Jaynes–Cummings–Hubbard model on the chain of linked squares at filling 1

Each site of the infinite chain of linked squares (rings ABAB, each joined to the next by a link between A sites) holds any number of photons a, and one two-level atom with lowering operator σ, so that n = a†a + σ†σ counts excitations. An A site (1/2 of all) has 2 ring bonds and 1 link bond, and a B site has 2 ring bonds.
H = −Σ_ring K_ij − ½ Σ_link K_ij + Σ u_i, with K_ij = a_i†a_j + h.c. and u = −16σ†σ − 16(a†σ + σ†a).
Bound e, the lowest energy per site at mean density ⟨n⟩ = 1.

Bounds and percentage ranges are rounded outwards (lower ends down, upper ends up), and the tail's coefficients down. Gaps and other percentages come from the printed numbers.

Anderson's bound writes H as a sum of overlapping cluster Hamiltonians h, each at least its lowest level. A chemical potential handles the density: replacing u by v = u + 10n shifts e by 10. Each h conserves N = Σ n, so small N can be diagonalized (levels at or near the minimum are rounded down, to certified floors). For the tail of large N, h is bounded by a sum of one-site floors, since ±K_ij ≤ n_i + n_j, and a tangent to the lower polariton, −8 − √(64 + 256n), gives u ≥ −4489/204 − (256/51)n.
A ring bond, from A to B, has h = −K₁₂ + 0.4v₁ + ½v₂. For N = 0…5 the lowest levels are 0, −8.0037, −14.37878, −13.8974, −13.0391, −11.9054. For whole n the floor is (253/255)n − 8.802 ≥ 0.96n − 8.802 on A and (76/51)n − 11.003 ≥ 0.96n − 11.003 on B, so h ≥ 0.96N − 19.805, which is at least −14.045 from N = 6 on.
A link bond has h = −½K₁₂ + 0.2(v₁ + v₂). For N = 0…4 the lowest levels are 0, −3.3231, −6.3997, −6.2483, −5.92. For whole n the floor is (253/510)n − 4.401 ≥ 0.49n − 4.401 on each end, so h ≥ 0.49N − 8.802, which is at least −6.352 from N = 5 on.
So e ≥ −10 − 14.37878 + 1/4 × (−6.3997) ≥ −25.9788.

Trial states bound e from above. The best Gutzwiller product of one-site states that was found has n = 1 on A, and n = 1 on B. On-site energy −25.8885 and hopping 0 give e ≤ −25.8885. Products of clusters of 2 sites, holding 1/2 of the ring bonds, give −25.9062. A pair gas starts from n = 1 everywhere, each site in its lowest state, with energy −25.88854. Exciting a bond to the normalized first-order correction to its two sites costs Δ = 19.821, with matrix element τ = 0.83776 and 0.41888 on ring and link bonds. Let ψ be the square root of a distribution that excites disjoint bonds with weight y² each, y = 0.042 and 0.021. As ψ ≥ 0 and no off-diagonal element of H is positive, other hops can be dropped, and a bond that is excited with probability w adds at most w(Δ − 2τ/y). The monomer–dimer recursion gives w ≥ 0.0017539 and 0.00043771. With 1 and 1/4 bonds per site that adds at most −0.03740, so e ≤ −25.9259. Matrix-product states of bond dimension 2, 4, 8 and 12 give −25.9041, −25.9225, −25.9266 and −25.9266.

In the table, a cluster's bonds first have equal weights within a class, each with its share of its ends. Then each u, n and bond gets its own weight. The chemical potential is optimized for every entry. Sectors up to the listed N (lower for a row's smaller clusters) are certified one by one, on symmetric states, which hold the lowest level by Perron–Frobenius. A star is all the bonds at one site. An asterisk means that the tail's floor is reached, so a higher N could do better. Gaps from the reweighted bounds to −25.9266 are relative to T = 0.0772, the size of the hopping energy in the matrix-product state.
clusters | sites | N ≤ | states in the largest sector | e ≥ (equal) | e ≥ (reweighted) | gap | seconds
bonds | 2, 2 | 18 | 72 | −25.9787 | −25.9783 | 67% | 0.4
pairs of adjacent bonds of one class + link bonds | 3, 3, 2 | 12 | 301 | −25.9528 | −25.9429* | 21% | 1
stars | 4, 3 | 19 | 9558 | −25.9419 | −25.9317* | 6.6% | 7
4-rings + link bonds | 4, 2 | 12 | 1319 | −25.9398 | −25.9384 | 15% | 0.8

For the stars, leaving the weights of n, of u or of the bonds unoptimized gives −25.9389, −25.9418 or −25.9318. With all weights free, also making equivalent sites agree on every P(n) up to n = 4 gives −25.9302. Thus −25.9302 ≤ e ≤ −25.9266, and the Gutzwiller bound is too high by 49% to 55% of T.

With the hopping scaled by s, using reweighted 4-rings + link bonds (the Gutzwiller bound stays at −25.8885):
s | e ≥
1/4 | −25.8917
1/2 | −25.9009
3/4 | −25.9164
5/4 | −25.9672
3/2 | −26.0030
2 | −26.0978
As e is concave in s, the true hopping energy at s = 1 is at least (−26.003 + 25.9266)/0.5 = −0.1528 and at most (−25.9266 + 25.9009)/0.5 = −0.0514.